A vacancy with 15 nuclei, in a field

An electron spin 1/2 has H = 300 Sᶻ + Σ A S·I (model values, MHz) with 6 × ¹⁴N (I = 1, A = 6), 3 × ¹¹B (I = 3/2, A = 5) and 6 × ¹¹B (I = 3/2, A = 1). Bound the lowest energy E at M = Sᶻ + Σ Iᶻ = −8, 0 and 14.

Bounds are rounded outwards (lower ones down, upper ones up), and the pieces' minima and the coefficients in Hψ/ψ are rounded down. Gains and percentages come from the printed bounds.

A star of bonds has no sign problem, so by Perron–Frobenius each group's total spin K is maximal in the lowest state, K = (6, 9/2, 9). Give each a piece A S·K + βSᶻ − μm, with m = Sᶻ + Kᶻ. These sum to H − μM if Σβ = 300 + 2μ, and then E ≥ μM + the sum of their minima. Their lower Breit–Rabi levels are −A/4 − μm − ½√(A²(K+½)² + 2Aβm + β²), or AK/2 ± β/2 − μm in the stretched states m = ±(K+½). With μ = 0, β = (155, 116, 29) gives E ≥ −96.073 − 69.663 − 19.120 = −184.856 at every M.

Barta's bound is E ≥ min Hψ/ψ for any ψ > 0, with the off-diagonal elements made negative. View a group as 2K qubits with n up, and take ψ = Π zⁿ. To the diagonal energy, flip-flops add −Σ|A|z(2K − n)/2 with the electron up, and −Σ|A|n/(2z) with it down.

M = −8. The basis state Sᶻ = −1/2, Kᶻ = (6, −9/2, −9) gives E ≤ −(300 + 6×6 − 5×9/2 − 1×9)/2 = −152.25. With μ = −2.7 the minima are:
  A = 6, β = 162, at m = 5/2: −1.5 + 6.75 − ½√(39² + 4860 + 162²) ≥ −85.062
  A = 5, β = 124, at m = −2: −1.25 − 5.4 − ½√(25² − 2480 + 124²) ≥ −64.790
  A = 1, β = 8.6, at m = −19/2 (stretched): 4.5 − 4.3 − 25.65 ≥ −25.450
So E ≥ −85.062 − 64.790 − 25.450 + 21.6 = −153.702. With z = (6.2, 2.5, 0.17), Hψ/ψ is at least:
  electron up, Σn = 11: −164.73 + 21.6n₁ + 8.75n₂ + 0.585n₃, least at (0, 0, 11): −158.295
  electron down, Σn = 12: −116.25 − 3.484n₁ − 3.5n₂ − 3.442n₃, least at (3, 9, 0): −158.202
So E ≥ −158.295 by Barta. Diagonalizing 160 states certifies [−153.4129, −153.4128], with ⟨Kᶻ⟩ ≈ (3.37, −1.88, −8.99).

M = 0. The basis state Sᶻ = −1/2, Kᶻ = (6, 7/2, −9) gives E ≤ −(300 + 6×6 + 5×7/2 − 1×9)/2 = −172.25. With μ = −2.29 the minima are:
  A = 6, β = 134, at m = 11/2: −1.5 + 12.595 − ½√(39² + 8844 + 134²) ≥ −73.050
  A = 5, β = 152, at m = 3: −1.25 + 6.87 − ½√(25² + 4560 + 152²) ≥ −78.477
  A = 1, β = 9.42, at m = −19/2 (stretched): 4.5 − 4.71 − 21.755 ≥ −21.965
So E ≥ −73.050 − 78.477 − 21.965 = −173.492. With z = (5.5, 5.5, 1), Hψ/ψ is at least:
  electron up, Σn = 19: −214.5 + 19.5n₁ + 16.25n₂ + n₃, least at (0, 1, 18): −180.25
  electron down, Σn = 20: −116.25 − 3.546n₁ − 2.955n₂ − n₃, least at (12, 8, 0): −182.442
So E ≥ −182.442 by Barta. Diagonalizing 252 states certifies [−172.97277, −172.97276], with ⟨Kᶻ⟩ ≈ (5.81, 3.69, −9.00).

M = 14. The basis state Sᶻ = −1/2, Kᶻ = (6, 9/2, 4) gives E ≤ −(300 + 6×6 + 5×9/2 + 1×4)/2 = −181.25. With μ = −0.47 the minima are:
  A = 6, β = 133.06, at m = 11/2: −1.5 + 2.585 − ½√(39² + 8781.96 + 133.06²) ≥ −82.593
  A = 5, β = 99, at m = 4: −1.25 + 1.88 − ½√(25² + 3960 + 99²) ≥ −59.341
  A = 1, β = 67, at m = 7/2: −0.25 + 1.645 − ½√(9.5² + 469 + 67²) ≥ −34.131
So E ≥ −82.593 − 59.341 − 34.131 − 6.58 = −182.645. With z = (19.44, 23.52, 121.6), Hψ/ψ is at least:
  electron up, Σn = 33: −2207.19 + 61.32n₁ + 61.3n₂ + 61.3n₃, least at (6, 9, 18): −184.17
  electron down, Σn = 34: −116.25 − 3.155n₁ − 2.607n₂ − 0.505n₃, least at (12, 9, 13): −184.138
So E ≥ −184.17 by Barta. Diagonalizing 49 states certifies [−181.77151, −181.77150], with ⟨Kᶻ⟩ ≈ (6.00, 4.50, 4.01).

Each bound's distance from the upper end of E's enclosure, relative to that end's gain below the basis state. The last two bounds optimize a log ψ that is quadratic in the n's:
M | gain | pieces | Barta | quadratic, lower | quadratic, upper
−8 | 1.1628 | 25% | 420% | −153.486 (6.3%) | −153.4116 (0.10%)
0 | 0.72276 | 72% | 1310% | −173.194 (31%) | −172.97258 (0.025%)
14 | 0.5215 | 167% | 460% | −181.932 (31%) | −181.77144 (0.012%)